When do the charges 3 and −5 bind the state (2,1,0)?

An electron in ℝ³ has H = −½Δ − 3/r_A + 5/r_B in atomic units, with A and B fixed R apart. In ξ = (r_A+r_B)/R and η = (r_B−r_A)/R, that state has axial angular momentum m = 0, 2 nodes in ξ and one node in η. We enclose the critical distance R* beyond which its energy E is negative.

Bounds are rounded outwards (lower ones down, upper ones up). Gaps and percentages come from the printed bounds, and the last table's shares are rounded down.

Far apart it is A's n = 4 parabolic state with n₁ = 2 and n₂ = 1, and E ≈ −9/32 + 5/R − 10/R², whose first two terms cancel at R = 160/9. By scaling, a level once bound stays so as R grows. At zero energy, 2r_Ar_B·H splits into X = −∂(ξ²−1)∂ + 2Rξ and Y = −∂(1−η²)∂ − 8Rη. The state is bound exactly when X's third eigenvalue α and Y's second β have α + β < 0.
Put κ² = 4R and x = κ(ξ−1). Expand in Laguerre functions, f = e^(−x/2) Σ cₖLₖ(x). X is the diagonal κ(2k+1) + κ²/2 + ¼, plus D†D with D = x d/dx + ½. D†D is a sum of squares, Σ ¼[k·cₖ₋₁ − (k+1)cₖ₊₁]². On series Σ (2l+1)uₗPₗ(η) of Legendre polynomials, Y has the form Σ [(2l+1)(l²+l−8R)uₗ² + 8R(l+1)(uₗ−uₗ₊₁)²]. Dropping squares lowers every eigenvalue, setting coefficients to zero raises it, and the negative pivots of Gaussian elimination count a form's negative eigenvalues. Forms are shown rounded, but their pivots come from the exact ones.

Take κ = 7.3, so R = 13.3225, and drop the squares that reach k ≥ 6 or l ≥ 9. X − 65 leaves a tail ≥ 56.7 and
−30.81c₀² − 16.21c₁² − 1.605c₂² + 13.00c₃² + 27.60c₄² + 42.20c₅² + 0.25c₁² + 0.25(c₀ − 2c₂)² + 0.25(2c₁ − 3c₃)² + 0.25(3c₂ − 4c₄)² + 0.25(4c₃ − 5c₅)²,
with the pivots −30.6 (c₀), −15.0 (c₁), 1.65 (c₂), 19.4 (c₃), 26.2 (c₄), 47.2 (c₅), so α ≥ 65. Y + 65 leaves a tail ≥ 48.4 and this matrix:
l | diagonal | to l+1 | pivot
0 | 65 | −106.6 | 65.0
1 | 201 | −213.2 | 26.2
2 | 355 | −319.7 | −1376
3 | 539 | −426.3 | 613
4 | 765 | −532.9 | 469
5 | 1045 | −639.5 | 439
6 | 1391 | −746.1 | 460
7 | 1815 | −852.6 | 604
8 | 1370 | – | 166
With one negative pivot, β ≥ −65, so R* ≥ 13.3225.

Take κ = 7.6, so R = 14.44, and zero the coefficients with k ≥ 6 or l ≥ 9. X − 71 leaves the form
−34.27c₀² − 19.07c₁² − 3.87c₂² + 11.33c₃² + 26.53c₄² + 41.73c₅² + 0.25c₁² + 0.25(c₀ − 2c₂)² + 0.25(2c₁ − 3c₃)² + 0.25(3c₂ − 4c₄)² + 0.25(4c₃ − 5c₅)² + 0.25(5c₄)² + 0.25(6c₅)²,
with the pivots −34.0 (c₀), −17.8 (c₁), −0.613 (c₂), 17.7 (c₃), 51.5 (c₄), 55.6 (c₅), so α < 71. Y + 71 leaves this matrix:
l | diagonal | to l+1 | pivot
0 | 71 | −115.5 | 71.0
1 | 219 | −231.0 | 31.0
2 | 385 | −346.6 | −1334
3 | 581 | −462.1 | 671
4 | 819 | −577.6 | 501
5 | 1111 | −693.1 | 445
6 | 1469 | −808.6 | 389
7 | 1905 | −924.2 | 224
8 | 2431 | – | −1384
With 2 negative pivots, β < −71, so R* < 14.44.

With R tuned, longer cuts close in on R*:
Laguerre terms | Legendre terms | R* ≥ | R* < | gap/R* | time
4 | 3 | 6.43 | none | – | 20 ms
4 | 5 | 10.6 | 28.7 | 129% | 20 ms
4 | 7 | 11.9 | 15.2 | 24% | 10 ms
6 | 9 | 13.82 | 14.07 | 1.8% | 20 ms
6 | 11 | 13.994 | 14.015 | 0.15% | 20 ms
9 | 13 | 14.011752 | 14.011785 | 0.00024% | 30 ms
13 | 15 | 14.0117794 | 14.0117796 | 1.4×10⁻⁶% | 40 ms
The estimate 160/9 was 27% too large.

Past 14.0, separation at E < 0 encloses the energy:
R | E | share of −9/32, at least | large-R series
15 | [−0.0158, −0.0124] | 4.4% | 0.00764
18 | [−0.0460, −0.0459] | 16% | −0.0343
22 | [−0.0809, −0.0808] | 28% | −0.0746
28 | [−0.119, −0.118] | 41% | −0.115
42 | [−0.169, −0.168] | 59% | −0.168
70 | [−0.213, −0.212] | 75% | −0.212